Ground-state bootstrap of three capacitively coupled Josephson junctions

Superconducting islands 1, 2 and 3 and the ground, 0, are joined by the junctions 1–0, 1–3 and 2–3. A junction of the default area, 1, has capacitance C and Josephson energy 1, in units of e²/2C. A further capacitance 2C joins each of 1–0, 2–0 and 3–0. H = 4nᵀc⁻¹n + V, where c is the capacitance matrix in units of C, nⱼ = −i ∂/∂φⱼ counts Cooper pairs, with no cut-off, and
  V = −cos φ₁ − cos(φ₁ − φ₃) − cos(φ₂ − φ₃).
Bound the ground energy E₀ on both sides.

Bounds, including derived ones, are rounded outwards (lower ones down, upper ones up). Gaps and growth factors come from the printed numbers.

Here c = [4, 0, −1; 0, 3, −1; −1, −1, 4], so the charging energy is (44n₁² + 8n₁n₂ + 24n₁n₃ + 60n₂² + 32n₂n₃ + 48n₃²)/41. The ground state is invariant under (φ₁, φ₂, φ₃) → (−φ₁, −φ₂, −φ₃). For an angle θ, write i[H, θ] = 2κm with [θ, m] = i, and V′ = i[m, V]. The stationarity of m sin tθ is the recursion 2κt⟨m cos tθ m⟩ = ⟨V′ sin tθ⟩ − ½κt³⟨cos tθ⟩. For instance, at t = 1:
  θ = φ₁: κ = 44/41, m = (11n₁ + n₂ + 3n₃)/11, V′ = (11 sin φ₁ + 8 sin(φ₁ − φ₃) − 2 sin(φ₂ − φ₃))/11
    ⟨m cos θ m⟩ = (451 − 484⟨cos φ₁⟩ + 328⟨cos φ₃⟩ − 451⟨cos 2φ₁⟩ − 328⟨cos(2φ₁ − φ₃)⟩ + 82⟨cos(φ₁ + φ₂ − φ₃)⟩ − 82⟨cos(φ₁ − φ₂ + φ₃)⟩)/1936
  θ = φ₁ − φ₃: κ = 68/41, m = (8n₁ − 3n₂ − 9n₃)/17, V′ = (8 sin φ₁ + 17 sin(φ₁ − φ₃) + 6 sin(φ₂ − φ₃))/17
    ⟨m cos θ m⟩ = (697 + 328⟨cos φ₃⟩ − 1156⟨cos(φ₁ − φ₃)⟩ + 246⟨cos(φ₁ − φ₂)⟩ − 328⟨cos(2φ₁ − φ₃)⟩ − 697⟨cos(2φ₁ − 2φ₃)⟩ − 246⟨cos(φ₁ + φ₂ − 2φ₃)⟩)/4624
  θ = φ₂ − φ₃: κ = 76/41, m = (−2n₁ + 11n₂ − 8n₃)/19, V′ = (−2 sin φ₁ + 6 sin(φ₁ − φ₃) + 19 sin(φ₂ − φ₃))/19
    ⟨m cos θ m⟩ = (779 + 246⟨cos(φ₁ − φ₂)⟩ − 1444⟨cos(φ₂ − φ₃)⟩ + 82⟨cos(φ₁ + φ₂ − φ₃)⟩ − 82⟨cos(φ₁ − φ₂ + φ₃)⟩ − 246⟨cos(φ₁ + φ₂ − 2φ₃)⟩ − 779⟨cos(2φ₂ − 2φ₃)⟩)/5776

For a real periodic F, H is the local energy ε = (H exp F)/exp F plus a positive form in the operators ∂ⱼ − ∂ⱼF. Take
  F = 0.5 cos φ₁ + 0.3 cos(φ₁ − φ₃) + 0.4 cos(φ₂ − φ₃)
  ∂₁F = −0.5 sin φ₁ − 0.3 sin(φ₁ − φ₃)
  ∂₂F = −0.4 sin(φ₂ − φ₃)
  ∂₃F = 0.3 sin(φ₁ − φ₃) + 0.4 sin(φ₂ − φ₃)
  ε = (−732 − 950 cos φ₁ − 240 cos φ₃ + 275 cos 2φ₁ − 1030 cos(φ₁ − φ₃) − 144 cos(φ₁ − φ₂) − 530 cos(φ₂ − φ₃) + 240 cos(2φ₁ − φ₃) − 80 cos(φ₁ + φ₂ − φ₃) + 80 cos(φ₁ − φ₂ + φ₃) + 153 cos(2φ₁ − 2φ₃) + 144 cos(φ₁ + φ₂ − 2φ₃) + 304 cos(2φ₂ − 2φ₃))/2050
A sum of squares proves ε ≥ −1.41, so E₀ ≥ −1.41. With more harmonics,
  F = 0.65 cos φ₁ + 0.05 cos φ₃ − 0.03 cos 2φ₁ + 0.36 cos(φ₁ − φ₃) + 0.44 cos(φ₂ − φ₃) − 0.02 cos(2φ₁ − φ₃) − 0.02 cos(2φ₂ − 2φ₃)
  ε = (−106467 − 53060 cos φ₁ − 3520 cos φ₂ − 25896 cos φ₃ + 20195 cos 2φ₁ + 5406 cos(φ₁ + φ₃) − 79610 cos(φ₁ − φ₃) − 19008 cos(φ₁ − φ₂) − 31112 cos(φ₂ − φ₃) + 300 cos 2φ₃ − 8580 cos 3φ₁ − 180 cos(2φ₁ + φ₃) + 20020 cos(2φ₁ − φ₃) + 704 cos(2φ₁ − φ₂) − 11440 cos(φ₁ + φ₂ − φ₃) + 3240 cos(φ₁ − 2φ₃) + 11440 cos(φ₁ − φ₂ + φ₃) + 320 cos(2φ₂ − φ₃) + 3520 cos(φ₂ − 2φ₃) + 396 cos 4φ₁ − 8396 cos(3φ₁ − φ₃) + 1056 cos(2φ₁ + φ₂ − φ₃) + 21912 cos(2φ₁ − 2φ₃) − 1056 cos(2φ₁ − φ₂ + φ₃) + 19008 cos(φ₁ + φ₂ − 2φ₃) + 1728 cos(φ₁ − 2φ₂ + φ₃) + 6384 cos(2φ₂ − 2φ₃) + 456 cos(4φ₁ − φ₃) − 3600 cos(3φ₁ − 2φ₃) − 704 cos(2φ₁ + φ₂ − 2φ₃) − 64 cos(2φ₁ − 2φ₂ + φ₃) + 1040 cos(φ₁ + 2φ₂ − 2φ₃) − 1040 cos(φ₁ − 2φ₂ + 2φ₃) − 320 cos(2φ₂ − 3φ₃) + 176 cos(4φ₁ − 2φ₃) − 96 cos(2φ₁ + 2φ₂ − 2φ₃) + 96 cos(2φ₁ − 2φ₂ + 2φ₃) − 1728 cos(φ₁ + 2φ₂ − 3φ₃) − 6688 cos(3φ₂ − 3φ₃) + 64 cos(2φ₁ + 2φ₂ − 3φ₃) + 304 cos(4φ₂ − 4φ₃))/205000
Now ε ≥ −1.22, so E₀ ≥ −1.22.

At level L, an operator O combines products of up to L of V's exponentials, and of up to L − 1 with one nⱼ. Every state has ⟨O†O⟩ ≥ 0, and the ground state is stationary and has ⟨O†[H, O]⟩ ≥ 0 too. The least and greatest ⟨H⟩ that they allow bound E₀, by exactly checked semidefinite duals. The gap is from the lower bound to the best trial energy, relative to the energy gained from V, −E₀ ≈ 0.909.

L | operators | lower, from ⟨O†O⟩ alone | lower | upper | gap | seconds
1 | 10 | −1.236 | −1.097 | none | 0.21 | 0.08
2 | 46 | −0.948 | −0.922 | 0.334 | 0.014 | 2

Trial states give E₀ ≤ −0.609 (a product state) and E₀ ≤ −0.909 (all |nⱼ| ≤ 9). With constraints left out at level 2:

restriction | lower | distance from the best trial energy grows by
⟨O†[H, O]⟩ ≥ 0 only at level 1, stationarity kept | −0.944 | ×2.7
no product of two exponentials | −0.963 | ×4.2
no new operator uses φ₁ | −0.979 | ×5.4
no new operator uses φ₁ − φ₃ | −0.984 | ×5.8
no new operator uses φ₂ − φ₃ | −0.974 | ×5.0

The constraints bound other means too. The last two columns are uncertified.

mean of | certified at level 2, with ⟨H⟩ ≤ the trial energy | an optimum of ⟨O†O⟩ ≥ 0 at level 1 | product state
cos φ₁ | [0.588, 0.664] | 0.66 | 0.70
cos(φ₁ − φ₃) | [0.482, 0.572] | 0.59 | 0.41
cos(φ₂ − φ₃) | [0.41, 0.52] | 0.55 | 0.21
n₁² | [0.300, 0.383] | 0.25 | 0.33
n₁n₂ | [−0.013, 0.007] | −0.0032 | 0 within 10⁻⁴
n₃² | [0.232, 0.313] | 0.21 | 0.21

O = −sin φ₁ + 0.5 sin(φ₁ − φ₃) − 0.2 sin(φ₂ − φ₃) has zero mean, ⟨O[H, O]⟩ ≤ 0.612 and ⟨O²⟩ ≥ 0.385, so E₁ − E₀ ≤ 1.590 (diagonalization gives 0.906). Second-order perturbation theory gives −1.037, which is provably too low. The harmonic approximation min V + ½Σω, with min V ≈ −3 and ω ≈ 0.849, 1.871, 2.225, gives −0.5275, which is provably too high.